Temple and Schur bounds for Cr₃Mn₂ as a 5-site fragment of the honeycomb lattice

Sites 1, 2, 5 are Cr³⁺ (s = 3/2); sites 3, 4 are Mn²⁺ (s = 5/2). H = Σ J Sᵢ·Sⱼ over 4 bonds (model values, cm⁻¹):
J = 5 on 3–5
J = 4 on 1–3, 2–4
J = 3 on 3–4
Bound E(S), the lowest energy of total spin S, and find the ground state's spin.

Bounds are rounded outwards (lower ones down, upper ones up), and the squared elements w and the terms of Schur's sum are rounded up. Errors and differences come from the printed numbers.

With S(…) summing spins, H is H₀ = 4 S₂·S₄ + 3 S(1,2,4,5)·S₃ plus V = S₁·S₃ − 3 S₂·S₃ + 2 S₃·S₅. If S(2,4), S(1,2,4) and S(1,2,4,5) have spins a, b and c, H₀ has Kambe's levels ε = 2 a(a+1) − 1.5 c(c+1) + 1.5 S(S+1) − 38.125. Piece by piece,
  S₃·S(1,5) ≥ −(5/2)×(3 + 1) = −10
  −3 S₂·S₃ ≥ −3×(3/2)×(5/2) = −11.25
  S₃·S₅ ≥ −(3/2)×(5/2 + 1) = −5.25
Pairs in several pieces get their full J: 2×1 = 2 on 3–5. So V ≥ −10 − 11.25 − 5.25 = −26.5.

By Weyl, a sector's nth level is at least its nth ε − 26.5; ρ is this bound for n = 2. Its first Kambe state has ⟨H⟩ = η ≥ E, where each bond of V adds J × projection factors × the dot product of the groups it joins. V's squared elements w to other states follow from 6j symbols, and only nonzero ones are listed. Temple gives E ≥ η − Σw/(ρ − η) if η < ρ. The Schur complement gives E ≥ L if L < ρ and Σ w/(ε − 26.5 − L) ≤ η − L.

S = 3/2, 43 multiplets: (a, b, c) = (1, 5/2, 4) at ε = −58.5, (2, 5/2, 4) at −50.5, (2, 7/2, 4) at −50.5, (1, 3/2, 3) at −46.5, …
  η = −58.5 + 1×(3/8)×(−25/2) − 3×(−3/16)×(−25/2) + 2×(3/8)×(−25/2) = −2547/32, between −79.5938 and −79.5937, and ρ = −77.
  To (2, 5/2, 4) at −50.5: w = 3²×3375/1024 < 29.664
  To (2, 7/2, 4) at −50.5: w = 3²×675/512 < 11.866
  To (1, 3/2, 3) at −46.5: w = (4×1 − 3×3)²×81/1792 < 1.1301
  To (1, 5/2, 3) at −46.5: w = (6×1 + 3×3 − 10×2)²×81/7168 < 0.28251
  To (2, 3/2, 3) at −38.5: w = 3²×81/1280 < 0.56954
  To (2, 5/2, 3) at −38.5: w = 3²×2187/35840 < 0.5492
  To (2, 7/2, 3) at −38.5: w = 3²×27/3584 < 0.067802
  Temple: E ≥ −79.5938 − 44.129152/2.5937 ≥ −96.61, worse than Weyl's −85.
  Schur: L = −84.98 works, as 29.664/7.98 + 11.866/7.98 + 1.1301/11.98 + 0.28251/11.98 + 0.56954/19.98 + 0.5492/19.98 + 0.067802/19.98 ≤ 3.7173 + 1.487 + 0.0944 + 0.0236 + 0.0286 + 0.0275 + 0.0034 = 5.3818 ≤ 5.3862.

S = 5/2, 52 multiplets: (a, b, c) = (2, 7/2, 5) at ε = −58, (1, 5/2, 4) at −51, (3, 7/2, 5) at −46, (3, 9/2, 5) at −46, …
  η = −58 + 1×(3/10)×(−15) − 3×(1/30)×(−15) + 2×(3/10)×(−15) = −70, and ρ = −77.5.
  To (1, 5/2, 4) at −51: w = 3²×77/32 < 21.657
  To (3, 7/2, 5) at −46: w = 3²×32/21 < 13.715
  To (3, 9/2, 5) at −46: w = 3²×16/21 < 6.8572
  To (2, 5/2, 4) at −43: w = (12×1 + 3)²×55/6048 < 2.0462
  To (2, 7/2, 4) at −43: w = (9×1 − 3 − 21×2)²×11/3024 < 4.7143
  To (3, 5/2, 4) at −31: w = 3²×22/1323 < 0.14966
  To (3, 7/2, 4) at −31: w = 3²×88/3969 < 0.19955
  To (3, 9/2, 4) at −31: w = 3²×2/567 < 0.031747
  Temple fails, as η ≥ ρ.
  Schur: L = −80.48 works, as 21.657/2.98 + 13.715/7.98 + 6.8572/7.98 + 2.0462/10.98 + 4.7143/10.98 + 0.14966/22.98 + 0.19955/22.98 + 0.031747/22.98 ≤ 7.2675 + 1.7187 + 0.8593 + 0.1864 + 0.4294 + 0.0066 + 0.0087 + 0.0014 = 10.478 ≤ 10.48.

S = 1/2, 24 multiplets: (a, b, c) = (1, 3/2, 3) at ε = −51, (1, 5/2, 3) at −51, (2, 3/2, 3) at −43, (2, 5/2, 3) at −43, …
  η = −51 + 1×(11/30)×(−10) − 3×(−1/10)×(−10) + 2×(1/2)×(−10) = −203/3, between −67.667 and −67.666. The lowest ε is degenerate, so Weyl's E ≥ −77.5 stands.

S = 7/2, 52 multiplets: (a, b, c) = (3, 9/2, 6) at ε = −53.5, (2, 7/2, 5) at −47.5, (1, 5/2, 4) at −40.5, (4, 9/2, 6) at −37.5, …
  η = −53.5 + 1×(1/4)×(−35/2) − 3×(7/48)×(−35/2) + 2×(1/4)×(−35/2) = −1887/32, between −58.969 and −58.968, and ρ = −74.
  To (2, 7/2, 5) at −47.5: w = 3²×260/99 < 23.64
  To (4, 9/2, 6) at −37.5: w = 3²×6125/11264 < 4.894
  To (4, 11/2, 6) at −37.5: w = 3²×875/2816 < 2.797
  To (3, 7/2, 5) at −35.5: w = (24×1 + 7×3)²×455/152064 < 6.06
  To (3, 9/2, 5) at −35.5: w = (12×1 − 7×3 − 36×2)²×455/304128 < 9.816
  To (4, 7/2, 5) at −19.5: w = 3²×65/16896 < 0.03463
  To (4, 9/2, 5) at −19.5: w = 3²×2275/371712 < 0.05509
  To (4, 11/2, 5) at −19.5: w = 3²×35/30976 < 0.01017
  Temple fails, as η ≥ ρ.
  Schur: L = −75.6 works, as 23.64/1.6 + 4.894/11.6 + 2.797/11.6 + 6.06/13.6 + 9.816/13.6 + 0.03463/29.6 + 0.05509/29.6 + 0.01017/29.6 ≤ 14.775 + 0.422 + 0.242 + 0.446 + 0.722 + 0.002 + 0.002 + 0.001 = 16.612 ≤ 16.631.

Diagonalization certifies −81.8144 ≤ E(3/2) ≤ −81.8143. Errors from that upper end, relative to η − E ≈ −79.5937 + 81.8143 = 2.2206, with Schur and Ritz keeping the lowest Kambe states exactly:
  Weyl: ≥ −85 (143%)
  Temple: ≥ −96.61 (666%)
  1 state: ≥ −84.98 (143%), ≤ −79.5937 (100%)
  3 states: ≥ −82.03 (9.7%), ≤ −81.66 (6.9%)
  5 states: ≥ −81.98 (7.5%), ≤ −81.70 (5.1%)
  11 states: ≥ −81.8157 (0.063%), ≤ −81.8130 (0.059%)
Second-order perturbation theory, −79.5937 − 29.664/8 − 11.866/8 − 1.1301/12 − 0.28251/12 − 0.56954/20 − 0.5492/20 − 0.067802/20 ≈ −84.96, is too low by 142% of η − E.

For other spins Weyl gives E(9/2) ≥ −71.5 from (4, 11/2, 7), E(11/2) ≥ −55 from (4, 11/2, 7), E(13/2) ≥ −35.5 from (4, 11/2, 7), and no less for the rest. So S = 3/2 is lowest, by between −80.48 + 81.8143 = 1.3343 and −70 + 81.8144 = 11.8144 cm⁻¹.